Local-energy lower bounds in the S sector of charges −2, −1, +3 with masses 1, 2, 1

Particles 1, 2 and 3 have charges −2, −1, +3 and masses 1, 2, 1, and move in continuous space. With ħ = 1,
H = p₁²/2 + p₂²/4 + p₃²/2 − 6/r₁ − 3/r₂ + 2/r₁₂,
where r₁ and r₂ are measured from particle 3 and p₃ = −p₁ − p₂.
The S sector has L = 0 and even parity. Its continuum starts at E∞ = −9, the 1s energy of the pair (1, 3), whose reduced mass is 0.5. Bound the bottom E₁ of its spectrum from below without knowing any higher level, with gaps relative to the binding energy B = E∞ − E₁.

Bounds and the final range are rounded outwards (lower ends down, upper ends up). Gaps come from the printed numbers.

Barta's inequality. Take φ = exp(−S), which needn't be normalizable. Writing ψ = φf gives ⟨H⟩ = ∫ |φ|² Σᵢ|∇ᵢf|²/(2mᵢ) + ⟨Hφ/φ⟩, so E₁ is at least the infimum of the local energy Hφ/φ = V + Σᵢ(ΔᵢS − |∇ᵢS|²)/(2mᵢ). The poles of the potential V cancel if S's slope in each distance is exactly that pair's reduced mass times its attraction, here 0.5 × 6, (2/3) × 3 and −(2/3) × 2. That gives S₀ = 3r₁ + 2r₂ − (4/3)r₁₂ and, with θᵢ the angle at particle i,
Hφ/φ = −40/3 + 4 cos θ₁ + (4/3) cos θ₂ − 6 cos θ₃.
This is least on a straight line, since a stationary triangle would need all three cosines' coefficients to share a strict sign. With particle 1, 2 or 3 in the middle it is −22, −50/3 or −2, so E₁ ≥ −22. Dropping the repulsion and p₃² gives −27, which is worse. From above, 126 Hylleraas terms give E₁ ≤ −9.6665, which sets the scale B ≈ 0.6665.

Cubic corrections. Take S = S₀ + P/(ℓ² + r₁² + r₂²) with ℓ = 0.6, where the cubic P leaves those slopes unchanged wherever two particles meet. Hφ/φ is concave in P, so the best P solves a convex problem. Its terms were dropped one at a time, always the one least missed on a sample of triangles. The table admits them in the reverse order, and gives the best bound so far:
term added | E₁ ≥ | gap/B
r₁₂² | −22 | 19
r₂(r₁² − r₁₂²) | −18.36 | 13
r₁³ | −16.39 | 10
[r₁r₂(r₁ + r₂ − r₁₂) + r₁₂(r₁² + r₂²)/2] | −16.16 | 9.7
r₁₂³ | −15.88 | 9.3
r₁(r₂² − r₁₂²) | −15.09 | 8.1
r₂³ | −13.95 | 6.4
r₁² | −13.51 | 5.8
r₂² | −13.26 | 5.4
r₁₂(r₁² − r₂²) | −13.26 | 5.4
With all the terms, ℓ = 0.3 gives −13.93, ℓ = 1 gives −13.35 and ℓ = 3 gives −16.38.

Certificates. Clearing denominators turns Hφ/φ − E into a polynomial of degree 11, and its Bernstein coefficients are checked to be nonnegative on boxes of size and shape that cover all triangles, however large. With P's coefficients rounded, which can cost a little,
P = 0.72r₁₂² − 0.82r₂(r₁² − r₁₂²) proves E₁ ≥ −18.36;
P = 0.612r₁₂² − 1.6r₁³ − 0.329r₁₂³ − 0.829r₁(r₂² − r₁₂²) − 1.04r₂(r₁² − r₁₂²) + 1.28[r₁r₂(r₁ + r₂ − r₁₂) + r₁₂(r₁² + r₂²)/2] proves E₁ ≥ −15.13;
P = 0.48r₁² + 0.33r₂² + 0.57r₁₂² − 1.8r₁³ − 0.85r₂³ − 0.77r₁₂³ − 1.4r₁(r₂² − r₁₂²) − 1.5r₂(r₁² − r₁₂²) + 1.8[r₁r₂(r₁ + r₂ − r₁₂) + r₁₂(r₁² + r₂²)/2] proves E₁ ≥ −13.39. On a few triangles, the local energy of S₀ compares as follows with that for the last P, whose three parts use the unrounded slopes:
r₁, r₂, r₁₂ | Hφ/φ for S₀ | S's three slopes | V | terms linear in S | quadratic term | Hφ/φ
0.2, 0.4, 0.4 | −12.7 | 3.02, 2.01, 0.142 | −32.50 | 36.35 | −13.92 | −10.07
0.2, 0.4, 0.6 | −2.0 | 3.16, 2.21, 0.353 | −34.2 | 39.3 | −8.3 | −3.2
0.2, 1, 1.2 | −2.0 | 3.09, 1.18, 0.731 | −31.3 | 32.5 | −10.0 | −8.8
0.4, 0.2, 0.2 | −16.7 | 2.38, 2.18, −0.413 | −20.0 | 24.8 | −14.0 | −9.2
0.4, 0.6, 0.8 | −7.9 | 2.53, 1.68, 0.718 | −17.50 | 13.84 | −9.59 | −13.25
0.4, 2, 2 | −12.2 | 2.92, 0.795, 0.787 | −15.5 | 14.9 | −10.2 | −10.8
1, 0.4, 0.8 | −14.0 | 1.11, 2.25, 0.612 | −11.0 | 11.7 | −7.4 | −6.7
1.2, 1.6, 2 | −9.9 | 1.72, 1.29, 0.846 | −5.9 | 2.9 | −6.1 | −9.1

What holds the cubic bound down at ℓ = 0.6. The dual optimum (uncertified) is a distribution over the triangles where Hφ/φ is least. Each row merges nearby triangles and shows the heaviest:
weight | r₁, r₂, r₁₂
47% | 0.434, 0.659, 0.887
19% | 0.256, 0.256, ≈ 0 (flat)
18% | infinitely large, as 1.00 : 1.00 : ≈ 0 (flat)
8% | infinitely large, as ≈ 0 : 1.00 : 1.00 (flat)
5% | 0.492, ≈ 0, 0.492 (flat)
3% | ≈ 0, 0.664, 0.664 (flat)
< 1% | all others

Higher degrees. Take S = S₀ + P/(ℓ² + r₁² + r₂²)ⁿ, with P of degree 2n + 1 and ℓ from a coarse scan:
n | coefficients | ℓ | E₁ ≥ | gap/B | seconds
1 | 10 | 0.6 | −13.26 | 5.4 | 0.7
2 | 40 | 0.6 | −10.049 | 0.57 | 7
3 | 98 | 0.6 | −9.7243 | 0.087 | 40
So −9.7243 ≤ E₁ ≤ −9.6665. The binding energy lies between 0.6665 and 0.7243.